Casimir bounds for a Heisenberg magnet in a field on an infinite decorated chain of three sites per cell

Site i has spin sᵢ and spin vector Sᵢ (ħ = 1). H is the sum of h over all shifts of the site numbers by multiples of 3. Enclose the ground-state energy per cell, e₀, for
  (a) h = 4S₁·S₂ + 4S₁·S₃ + S₁·S₄ − 5(S₁ᶻ + S₂ᶻ + S₃ᶻ), with all spins 1
  (b) h = S₁·S₂ + 4S₁·S₃ + 4S₁·S₄ − 4(S₁ᶻ + S₂ᶻ + S₃ᶻ), with spin 1/2 on site 1; 1 on sites 2 and 3

Bounds are rounded outwards (lower ones down, upper ones up). Percentages come from the rounded numbers as printed.

(a) Giving each term its own lowest eigenvalue, e₀ ≥ −33. Larger blocks can do better, and the addition of angular momenta solves some of them. Translates of a term count as the same term.

If the spins of two groups of sites add up to p ≥ q, the scalar product of their spin vectors is at least −q(p + 1). Two groups of sites whose spins add up to p and q have, at total spin S, a scalar product of at least [S(S+1) − p(p+1) − q(q+1)]/2. When a block's field μ equals one of its allowed values of S, S(S+1)/2 − μS is least there. Allowing single bonds to take shares of the field, write h as the sum of the left sides in
  −S₂ᶻ ≥ −1
  4(−S₃ᶻ) ≥ −4
  S₄·S₁ ≥ −1·2 = −2
  4[S₁·S₂ − (S₁ + S₂)ᶻ] ≥ 4[(2 − 2·2)/2 − 1] = −8
  3S₁·S₃ ≥ −3·1·2 = −6
  S₁·S₃ − (S₁ + S₃)ᶻ ≥ (2 − 2·2)/2 − 1 = −2
The shared terms add up: −1 − 4 = −5 for S₂ᶻ; −4 − 1 = −5 for S₃ᶻ, S₁ᶻ; 3 + 1 = 4 for S₁·S₃. So e₀ ≥ −23.

Allowing stars (a site with some of its neighbours), write h as the sum of the left sides in
  S₁·(S₂ + S₃) ≥ −1·3 = −3
  (5/2)[S₁·(S₂ + S₃) − 2(S₁ + S₂ + S₃)ᶻ] ≥ (5/2)[(6 − 2 − 6)/2 − 4] = −25/2
  (1/2)S₄·(S₁ + S₅ + S₆ + S₇) ≥ −(1/2)·1·5 = −5/2
Here 1 + 5/2 + 1/2 = 4 for S₁·S₂, S₁·S₃; −(5/2)·2 = −5 for S₁ᶻ, S₂ᶻ, S₃ᶻ; (1/2)·2 = 1 for S₁·S₄. So e₀ ≥ −18.

For an upper bound, take the state, repeated every three sites, with
  S₂ + S₃ (spin 2) and S₁ coupled to spin 1 up, with scalar product −3 and ⟨S₁ᶻ⟩ = −1/2, ⟨S₂ᶻ⟩ = ⟨S₃ᶻ⟩ = 3/4
In a group of sites at its largest spin p, Sᵢ acts as sᵢ/p times the group's spin, and an inner bond gives sᵢsⱼ. The moments follow from a rule: if spins p and q are coupled to total spin S with Sᶻ = S, the first has the mean z component [S(S+1) + p(p+1) − q(q+1)]/(2S + 2). A bond between separate factors of the state gives ⟨Sᵢᶻ⟩⟨Sⱼᶻ⟩. This gives ⟨h⟩ = 4·(−3/2) + 4·(−3/2) + (−1/2)·(−1/2) − 5 = −67/4 = −16.75.

Hence −18 ≤ e₀ ≤ −16.75, a gap of 7.5% of the trial energy's depth below the spectrum's mean (at 0).

(b) Term by term, e₀ ≥ −18.

Allowing single bonds to take shares of the field, write h as the sum of the left sides in
  (5/2)(−S₂ᶻ) ≥ −5/2
  (3/2)(−S₃ᶻ) ≥ −3/2
  4S₄·S₁ ≥ −4·(1/2)·(3/2) = −3
  S₁·S₂ − (3/2)(S₁ + S₂)ᶻ ≥ (15/4 − 3/4 − 2)/2 − 9/4 = −7/4
  (7/3)S₁·S₃ ≥ −(7/3)·(1/2)·2 = −7/3
  (5/3)[S₁·S₃ − (3/2)(S₁ + S₃)ᶻ] ≥ (5/3)[(15/4 − 3/4 − 2)/2 − 9/4] = −35/12
Here −5/2 − 1·(3/2) = −4 for S₂ᶻ; −3/2 − (5/3)·(3/2) = −4 for S₃ᶻ; −1·(3/2) − (5/3)·(3/2) = −4 for S₁ᶻ; 7/3 + 5/3 = 4 for S₁·S₃. So e₀ ≥ −14.

Allowing stars, write h as the sum of the left sides in
  (3/2)(−S₂ᶻ) ≥ −3/2
  S₁·S₃ − (3/2)(S₁ + S₃)ᶻ ≥ −7/4
  S₁·(S₂ + S₃) − (5/2)(S₁ + S₂ + S₃)ᶻ ≥ (35/4 − 3/4 − 6)/2 − 25/4 = −21/4
  2S₄·(S₁ + S₆ + S₇) ≥ −2·(1/2)·3 = −3
Here −3/2 − 1·(5/2) = −4 for S₂ᶻ; 1 + 1 + 2 = 4 for S₁·S₃; −1·(3/2) − 1·(5/2) = −4 for S₁ᶻ, S₃ᶻ; 2·2 = 4 for S₁·S₄. So e₀ ≥ −23/2 = −11.5.

For an upper bound, take the state, repeated every three sites, with
  S₃ and S₁ coupled to spin 1/2 up, with scalar product −1 and ⟨S₁ᶻ⟩ = −1/6, ⟨S₃ᶻ⟩ = 2/3
  S₂ᶻ = 1
This gives ⟨h⟩ = −1/6 + 4·(−1) + 4·(−1/6)·(−1/6) − 4·(3/2) = −181/18 ≤ −10.0555.

Hence −11.5 ≤ e₀ ≤ −10.0555, a gap of 14% of the trial energy's depth below the spectrum's mean (at 0). A ring of 9 sites gives −10.367 (uncertified).